Temple and Schur bounds for Fe₃Mo as a sulfide-bridged cubane

Site 1 is Fe³⁺ (s = 5/2); sites 2, 4 are Fe²⁺ (s = 2); site 3 is Mo³⁺ (s = 3/2). H = Σ J Sᵢ·Sⱼ over 6 bonds (model values, cm⁻¹):
J = 250 on 1–2, 3–4
J = 220 on 1–4
J = 200 on 1–3, 2–3
J = 100 on 2–4
Bound E(S), the lowest energy of total spin S, and find the ground state's spin.

Bounds are rounded outwards (lower ones down, upper ones up), and the squared elements w and the terms of Schur's sum are rounded up. Errors and differences come from the printed numbers.

With S(…) summing spins, H is H₀ = 100 S₂·S₄ + 220 S₁·S(2,4) + 200 S(1,2,4)·S₃ plus V = 30 S₁·S₂ + 50 S₃·S₄. If S(2,4) and S(1,2,4) have spins a and b, H₀ has Kambe's levels ε = −60 a(a+1) + 10 b(b+1) + 100 S(S+1) − 1937.5. Piece by piece,
  30 S₁·S₂ ≥ −30×2×(5/2 + 1) = −210
  50 S₃·S₄ ≥ −50×(3/2)×(2 + 1) = −225
So V ≥ −210 − 225 = −435.

By Weyl, a sector's nth level is at least its nth ε − 435; ρ is this bound for n = 2. Its first Kambe state has ⟨H⟩ = η ≥ E, where each bond of V adds J × projection factors × the dot product of the groups it joins. V's squared elements w to other states follow from 6j symbols, and only nonzero ones are listed. Temple gives E ≥ η − Σw/(ρ − η) if η < ρ. The Schur complement gives E ≥ L if L < ρ and Σ w/(ε − 435 − L) ≤ η − L.

S = 0, 4 multiplets: (a, b) = (4, 3/2) at ε = −3100, (3, 3/2) at −2620, (2, 3/2) at −2260, (1, 3/2) at −2020.
  η = −3100 + 30×(1/2)×(−25/2) + 50×(−15/4) = −3475, and ρ = −3055.
  To (3, 3/2) at −2620: w = (30 + 50)²×135/112 < 7715
  Temple: E ≥ −3475 − 7715/420 ≥ −3493.4.
  Schur: L = −3492.7 works, as 7715/437.7 ≤ 17.63 ≤ 17.7.

S = 1, 11 multiplets: (a, b) = (4, 3/2) at ε = −2900, (4, 5/2) at −2850, (3, 1/2) at −2450, (3, 3/2) at −2420, …
  η = −2900 + 30×(1/2)×(−25/2) + 50×(−11/4) = −3225, and ρ = −3285.
  To (4, 5/2) at −2850: w = 50²×3/4 = 1875
  To (3, 1/2) at −2450: w = 50²×15/14 < 2679
  To (3, 3/2) at −2420: w = (15×30 + 11×50)²×3/560 < 5358
  To (3, 5/2) at −2370: w = 50²×3/140 < 53.58
  Temple fails, as η ≥ ρ.
  Schur: L = −3312.2 works, as 1875/27.2 + 2679/427.2 + 5358/457.2 + 53.58/507.2 ≤ 68.94 + 6.28 + 11.72 + 0.11 = 87.05 ≤ 87.2.

Diagonalization certifies −3487.2236 ≤ E(0) ≤ −3487.2235. Errors from that upper end, relative to η − E ≈ −3475 + 3487.2235 = 12.2235, with Schur and Ritz keeping the lowest Kambe states exactly:
  Weyl: ≥ −3535 (391%)
  Temple: ≥ −3493.4 (51%)
  1 state: ≥ −3492.7 (45%), ≤ −3475 (100%)
  2 states: ≥ −3487.39 (1.4%), ≤ −3486.83 (3.2%)
  3 states: ≥ −3487.2273 (0.031%), ≤ −3487.2149 (0.070%)
Second-order perturbation theory, −3475 − 7715/480 ≈ −3491.1, is too low by 32% of η − E.

For other spins Weyl gives E(2) ≥ −2935 from (4, 3/2), E(3) ≥ −2335 from (4, 3/2), E(4) ≥ −1485 from (4, 5/2), and no less for the rest. So S = 0 is lowest, by between −3312.2 + 3487.2235 = 175.0235 and −3225 + 3487.2236 = 262.2236 cm⁻¹.